Is there a gap in a qubit chain with the moves 0010 ↔ 0100 ↔ 1000 and 0101 ↔ 1010 ↔ 1100?

Each site of an infinite chain has the states |0⟩, |1⟩, and H = Σhᵢ, where hᵢ acts on 4 consecutive sites as P₁ + P₂ + (1/2)P₃, with orthogonal projectors on
P₁: 2|0010⟩ − |0100⟩ + |1000⟩
P₂: 2|0101⟩ − |1010⟩ + 2|1100⟩
P₃: the span of |0001⟩, |1001⟩
Bound Δ, the infimum of the positive spectrum over all finite defects and domain walls between zero-energy states.

All bounds are rounded outwards (lower ones down, upper ones up).

The moves conserve the count N(1). Up to period 3, the repeating patterns on which no term acts are 0, 1 and 011.

Upper bounds. H maps a finite defect in such patterns only to other shapes and positions of it, and any positive level among these is at least Δ (z is the Bloch phase per step, tried at ±1). A search of hundreds of defects for low levels gave these examples:
- …000 1 000… only hops, in steps of 1. On it 6H = 9 − 3z − 3z⁻¹ + 2z² + 2z⁻². At z = 1 this is 7/6.
- …000 111… cannot move. On it H = 1/2.
- …111 00 111… and …111 010 111… form a closed class, which travels in steps of 1. On it 18H = [[17,8−4z⁻¹], [8−4z,10−4z−4z⁻¹]]. At z = 1 the lowest level is 1/18.
- …111 01010101 000… reaches more than 1000 shapes. Keeping 3, 10, 40, 200, 1000 of them, always adding the narrowest neighbour (widths up to 8, 8, 8, 9, 12), and minimizing ⟨H²⟩/⟨H⟩, which ignores zero modes, gives Δ ≤ 1.83, 0.263, 0.0629, 0.0522, 0.0504.

On 5 sites, h₁+h₂ splits the strings on which it acts into connected classes. Those with the lowest nonzero levels are:
00010 00100 01000 10000: [[7,−2,2,0], [−2,5,−3,2], [2,−3,2,−1], [0,2,−1,1]]/6, characteristic polynomial x(24x³ − 60x² + 34x − 1), eigenvalues 0, 0.0311, 0.806, 1.66
00101 01001 01010 01100 10001 10010 10100 11000: [[20,−6,−4,8,6,0,0,0], [−6,12,0,0,−3,0,0,0], [−4,0,10,−4,0,0,−4,8], [8,0,−4,8,0,0,0,0], [6,−3,0,0,12,0,0,0], [0,0,0,0,0,21,−6,6], [0,0,−4,0,0,−6,5,−7], [0,0,8,0,0,6,−7,11]]/18, characteristic polynomial x(2x − 1)(5832x⁶ − 29160x⁵ + 53874x⁴ − 44982x³ + 16569x² − 2151x + 74), eigenvalues 0, 0.0533, 0.156, 1/2, 0.641, …

On 7 sites, h₁+h₂+h₃+h₄ has these classes:
0000001 (and 9 more with this spectrum): 1/2
0000010 0000100 0001000 0010000 0100000 1000000: [[7,−2,2,0,0,0], [−2,8,−3,2,0,0], [2,−3,9,−3,2,0], [0,2,−3,6,−3,2], [0,0,2,−3,2,−1], [0,0,0,2,−1,1]]/6, characteristic polynomial 5184x⁶ − 28512x⁵ + 54576x⁴ − 44496x³ + 13996x² − 710x + 9, eigenvalues 0.0203, 0.0386, 0.755, 0.913, …
the 19 strings connected to 0000101: eigenvalues 0.0360, 0.0989, 0.157, 0.350, …
the 32 strings connected to 0001011: eigenvalues 0, 0.0112, 0.0330, 0.0765, 0.185, …
the 28 strings connected to 0010111: eigenvalues 0 (×3), 0.0166, 0.0538, 0.115, 0.146, …
the 9 strings connected to 0101111: eigenvalues 0 (×2), 0.106, 0.208, 0.282, 0.909, …

Lower bounds. Let εₘ be the least nonzero level of m consecutive terms with open ends. Terms more than 3 apart commute, so their products are ≥ 0, and ‖h‖ ≤ 1. Squaring the block and adding its translates, as Knabe did, then gives Δ ≥ (mεₘ − 3²)/(m − 3), which no length below makes positive. A semidefinite program also looks for a γ for which H² − γH splits into positive m-term pieces and positive distant products, so Δ ≥ γ.
m | largest matrix | εₘ ≥ | in the class of | unknowns in the program | γ | seconds
4 | 32 | 0.0111 | 0001011 | 232 | fails (≈ −0.26) | 0.07
5 | 65 | 0.00346 | 00101111 | 1070 | fails (≈ −0.029) | 0.5
6 | 121 | 0.000753 | 000101111 | 4770 | fails (≈ −0.0025) | 23
7 | 244 | 0.000178 | 0001011111 | – | not run | 0.1

So Δ ≤ 0.0504, and none of these lower bounds is positive.